When do the charges 5 and −6 bind the state (2,1,0)?

An electron in ℝ³ has H = −½Δ − 5/r_A + 6/r_B in atomic units, with A and B fixed R apart. In ξ = (r_A+r_B)/R and η = (r_B−r_A)/R, that state has axial angular momentum m = 0, 2 nodes in ξ and one node in η. We enclose the critical distance R* beyond which its energy E is negative.

Bounds are rounded outwards (lower ones down, upper ones up). Gaps and percentages come from the printed bounds, and the last table's shares are rounded down.

Far apart it is A's n = 4 parabolic state with n₁ = 2 and n₂ = 1, and E ≈ −25/32 + 6/R − 36/(5R²), whose first two terms cancel at R = 7.68. By scaling, a level once bound stays so as R grows. At zero energy, 2r_Ar_B·H splits into X = −∂(ξ²−1)∂ + Rξ and Y = −∂(1−η²)∂ − 11Rη. The state is bound exactly when X's third eigenvalue α and Y's second β have α + β < 0.
Put κ² = 2R and x = κ(ξ−1). Expand in Laguerre functions, f = e^(−x/2) Σ cₖLₖ(x). X is the diagonal κ(2k+1) + κ²/2 + ¼, plus D†D with D = x d/dx + ½. D†D is a sum of squares, Σ ¼[k·cₖ₋₁ − (k+1)cₖ₊₁]². On series Σ (2l+1)uₗPₗ(η) of Legendre polynomials, Y has the form Σ [(2l+1)(l²+l−11R)uₗ² + 11R(l+1)(uₗ−uₗ₊₁)²]. Dropping squares lowers every eigenvalue, setting coefficients to zero raises it, and the negative pivots of Gaussian elimination count a form's negative eigenvalues. Forms are shown rounded, but their pivots come from the exact ones.

Take κ = 3, so R = 4.5, and drop the squares that reach k ≥ 6 or l ≥ 7. X − 22 leaves a tail ≥ 21.7 and
−14.25c₀² − 8.25c₁² − 2.25c₂² + 3.75c₃² + 9.75c₄² + 15.75c₅² + 0.25c₁² + 0.25(c₀ − 2c₂)² + 0.25(2c₁ − 3c₃)² + 0.25(3c₂ − 4c₄)² + 0.25(4c₃ − 5c₅)²,
with the pivots −14.0 (c₀), −7.00 (c₁), 1.02 (c₂), 10.3 (c₃), 4.91 (c₄), 19.6 (c₅), so α ≥ 22. Y + 22 leaves a tail ≥ 28.5 and this matrix:
l | diagonal | to l+1 | pivot
0 | 22 | −49.5 | 22.0
1 | 72 | −99 | −39.4
2 | 140 | −148.5 | 389
3 | 238 | −198 | 181
4 | 378 | −247.5 | 162
5 | 572 | −297 | 193
6 | 485.5 | – | 29.2
With one negative pivot, β ≥ −22, so R* ≥ 4.5.

Take κ = 3.15, so R = 4.96125, and zero the coefficients with k ≥ 6 or l ≥ 7. X − 24 leaves the form
−15.64c₀² − 9.339c₁² − 3.039c₂² + 3.261c₃² + 9.561c₄² + 15.86c₅² + 0.25c₁² + 0.25(c₀ − 2c₂)² + 0.25(2c₁ − 3c₃)² + 0.25(3c₂ − 4c₄)² + 0.25(4c₃ − 5c₅)² + 0.25(5c₄)² + 0.25(6c₅)²,
with the pivots −15.4 (c₀), −8.09 (c₁), 0.227 (c₂), 9.79 (c₃), −19.7 (c₄), 28.6 (c₅), so α < 24. Y + 24 leaves this matrix:
l | diagonal | to l+1 | pivot
0 | 24 | −54.57 | 24.0
1 | 78 | −109.1 | −46.1
2 | 150 | −163.7 | 408
3 | 252 | −218.3 | 186
4 | 396 | −272.9 | 140
5 | 594 | −327.4 | 63.4
6 | 858 | – | −834
With 2 negative pivots, β < −24, so R* < 4.96125.

With R tuned, longer cuts close in on R*:
Laguerre terms | Legendre terms | R* ≥ | R* < | gap/R* | time
4 | 3 | 2.42 | none | – | 5 ms
4 | 5 | 3.62 | 6.11 | 52% | 6 ms
6 | 7 | 4.58 | 4.81 | 4.8% | 7 ms
9 | 9 | 4.7565 | 4.7589 | 0.050% | 9 ms
9 | 11 | 4.75825 | 4.75847 | 0.0046% | 10 ms
13 | 11 | 4.7584174 | 4.7584239 | 0.00014% | 10 ms
19 | 13 | 4.75842279 | 4.75842281 | 4.2×10⁻⁷% | 20 ms
The estimate 7.68 was 61% too large.

Past 4.76, separation at E < 0 encloses the energy:
R | E | share of −25/32, at least | large-R series
5.2 | [−0.0252, −0.0251] | 3.2% | 0.106
6.2 | [−0.0863, −0.0862] | 11% | −0.000813
7.6 | [−0.167, −0.166] | 21% | −0.116
9.5 | [−0.257, −0.256] | 32% | −0.229
14 | [−0.398, −0.397] | 50% | −0.389
24 | [−0.546, −0.545] | 69% | −0.544